Finite-size gap criteria for a 4-state chain with a matrix-product ground state

On an infinite chain with the states |0⟩, |1⟩, |2⟩, |3⟩, Ω has amplitudes ⋯A(s₁)A(s₂)⋯, where
A(0) = [[1,0], [0,−1]]
A(1) = [[0,0], [2,0]]
A(2) = [[2,1], [1,2]]
A(3) = [[0,2], [0,0]]
In H = Σhᵢ, each h projects 2 adjacent sites on the kernel of their density matrix in Ω. Bound the bulk gap Δ.

All bounds are rounded outwards (lower ones down, upper ones up). The percentage width comes from the printed bounds, as does the percentage after “at least”, which is rounded down.

The entries of A(s₁)A(s₂) give the 2-site states that occur in Ω:
(1,1): |00⟩ + 2|02⟩ + 2|20⟩ + 2|21⟩ + 5|22⟩ + 4|31⟩ + 2|32⟩
(1,2): |02⟩ + 2|03⟩ − |20⟩ + 4|22⟩ + 4|23⟩ − 2|30⟩ + 4|32⟩
(2,1): −2|01⟩ − |02⟩ + 2|10⟩ + 4|12⟩ + |20⟩ + 4|21⟩ + 4|22⟩
(2,2): |00⟩ − 2|02⟩ + 2|12⟩ + 4|13⟩ − 2|20⟩ + 5|22⟩ + 2|23⟩
They span 4 of 16 dimensions. Products of length 1 span all 2×2 matrices and 2 sites have exactly 4 zero-energy states. So on any longer stretch those differ only by their end indices, and Ω is the infinite chain's only one. The range of h is the orthogonal complement, spanned by these orthogonal vectors (squared norms in brackets):
φ₁ = |11⟩ (1)
φ₂ = |33⟩ (1)
φ₃ = |01⟩ + |10⟩ (2); φ₄ = |03⟩ + |30⟩ (2); φ₅ = |02⟩ + |13⟩ + |20⟩ − |31⟩ (4); φ₆ = |12⟩ − |21⟩ − |23⟩ + |32⟩ (4); φ₇ = |00⟩ − |01⟩ + |03⟩ + |10⟩ + |13⟩ − |22⟩ − |30⟩ + |31⟩ (8); φ₈ = |01⟩ − 2|02⟩ + |03⟩ − |10⟩ + 2|20⟩ − |30⟩ (12); φ₉ = |02⟩ + 2|12⟩ − |13⟩ + |20⟩ − 2|21⟩ + 2|23⟩ + |31⟩ − 2|32⟩ (20); φ₁₀ = 5|00⟩ + |01⟩ − |03⟩ − |10⟩ + |12⟩ − |13⟩ + |21⟩ − |22⟩ + |23⟩ + |30⟩ − |31⟩ + |32⟩ (36); φ₁₁ = 4|01⟩ + 4|02⟩ + 4|03⟩ − 4|10⟩ + 3|12⟩ − 4|20⟩ + 3|21⟩ − 3|23⟩ − 4|30⟩ − 3|32⟩ (132); φ₁₂ = 25|00⟩ − 13|01⟩ + 13|03⟩ + 13|10⟩ − 22|12⟩ − 23|13⟩ − 22|21⟩ + 31|22⟩ − 22|23⟩ − 13|30⟩ − 23|31⟩ − 22|32⟩ (5256)

H² is H plus anticommutators, and only those of overlapping terms can be negative. Projectors obey {h₁,h₂} ≥ −c(h₁ + h₂), where c² is the largest eigenvalue x < 1 of h₁h₂. Its distinct blocks with such an x above 0:
On the 62 states connected to |000⟩ h₁ and h₂ have ranks 46 and 46; x = 0.0860
So c ≤ 0.294: H² ≥ (1 − 2c)H gives Δ ≥ 0.412.

Finite-size criteria. Let εₘ be the least nonzero level of m consecutive terms. Here ε₄ ≥ 0.6260, so for weights wⱼ the translates of (Σwⱼhⱼ)² sum to at least ε₄(Σwⱼ)²H/4, by Cauchy–Schwarz. That sum counts the products of terms n apart with weight qₙ = Σwⱼwⱼ₊ₙ. Compared with q₁H², it lacks only products of commuting terms, which are ≥ 0, and h² = h bounds its excess.
Knabe's flat weights: w = (1, 1, 1, 1), q = (4, 3, 2, 1), so 3H² + H ≥ (4²/4)·0.6260H, and Δ ≥ 0.501.
Gosset and Mozgunov's j(m + 1 − j): w = (2, 3, 3, 2), q = (26, 21, 12, 4), so 21H² + 5H ≥ (10²/4)·0.6260H, and Δ ≥ 0.507.

The transfer map E(X) = ΣA(s)XA(s)ᵀ is [[5,2,2,5], [2,3,1,2], [2,1,3,2], [5,2,2,5]] on X₁₁,X₁₂,X₂₁,X₂₂. From x(x − 2)²(x − 12) = 0 its top eigenvalue is λ = 12, with left eigenvector L = [[2,1], [1,2]] and right R = [[2,1], [1,2]]. The next in modulus is 2, so the correlation length is 0.558.

Upper bound. Superpose, with phases zˣ = e^(ikx), the states in which site x has B in place of A, where B(0) = 0, B(1) = 2e₁₁ + 2e₂₂, B(2) = 4e₁₂ − 3e₂₁, B(3) = −2e₁₁ − e₂₂ in matrix units eᵢⱼ. A term of H feels only the copies with B under it, and each φ contributes:
φ | N = ⟨φ|BA + zAB⟩ | tr(N†LNR)/‖φ‖²
φ₁ | (4+4z)e₂₁ | 128 + 128 cos k
φ₂ | (−4−2z)e₁₂ | 80 + 64 cos k
φ₃ | (2+2z)e₁₁ + (−2−2z)e₂₂ | 24 + 24 cos k
φ₄ | (−2−2z)e₁₁ + (1+z)e₂₂ | 16 + 16 cos k
φ₅ | (−1−z)e₂₁ | 2 + 2 cos k
φ₆ | (−8−6z)e₁₁ − ze₁₂ + e₂₁ + (8+6z)e₂₂ | 152 + (287/2) cos k
φ₇ | −ze₁₁ + (−4−4z)e₁₂ + (4+2z)e₂₁ − ze₂₂ | 93/4 + 18 cos k
φ₈ | (−8−8z)e₁₂ + (−6−6z)e₂₁ + (1−z)e₂₂ | 250/3 + 82 cos k
φ₉ | −4ze₁₁ + 2ze₁₂ + (1−z)e₂₁ + 4ze₂₂ | 29/5 − (1/5) cos k
φ₁₀ | ze₁₁ + (−12−11z)e₁₂ + (9+10z)e₂₁ + (2+3z)e₂₂ | 685/18 + (667/18) cos k
φ₁₁ | (48+42z)e₁₁ + (28+25z)e₁₂ + (21+24z)e₂₁ + (40+38z)e₂₂ | 20122/33 + (13375/22) cos k
φ₁₂ | −13ze₁₁ + (156+134z)e₁₂ + (−162−94z)e₂₁ + (−44−57z)e₂₂ | 46.90 + (29020/657) cos k
The sum 1209.1 + 1166.5 cos k, over λ²tr(LR) = 1440, is the energy per site: 1.650 at k = 0. Less their component 17/120 along Ω, copies 0,1,2,3 sites apart overlap by 1.15, 0.683, 0.139, 0.0232, and the Fourier sum of all overlaps is the squared norm per site, 2.848. So Δ ≤ 0.580. The single mode Σₓe^(ikx)(Oₓ − ⟨O⟩)Ω with O = |2⟩⟨1| and k = 0 gives 0.888. Optimizing B on 1, 2, 3, 4 sites (12, 48, 192, 768 parameters, 5 s) gives Δ ≤ 0.5752, 0.5751, 0.5751, 0.5751 at k = 0.

The lower bounds from each length follow. A semidefinite program also finds a γ for which H² − γH splits into positive m-term pieces and positive distant products, so Δ ≥ γ.
m | largest matrix | εₘ ≥ | Knabe | Gosset–Mozgunov | unknowns in the program | γ | seconds
2 | 62 | 0.7067 | 0.4134 | 0.4134 | 57 | 0.5651 | 0.06
3 | 254 | 0.6546 | 0.4819 | 0.4925 | 1713 | 0.5740 | 5
4 | 1022 | 0.6260 | 0.501 | 0.507 | – | not run | 1

So 0.5740 ≤ Δ ≤ 0.5751, a width of 0.19% of the upper bound. The level ε₄ exceeds Δ by at least 8.8%.

Multiplying A(0) by t and rebuilding h gives these brackets, from γ on 3 terms and B on 3 sites:
t | correlation length | Δ
1/3 | 0.723 | 0.217 to 0.224
1/2 | 0.695 | 0.286 to 0.291
1 | 0.558 | 0.574 to 0.576
2 | 0.643 | 0.545 to 0.546
3 | 1.18 | 0.238 to 0.241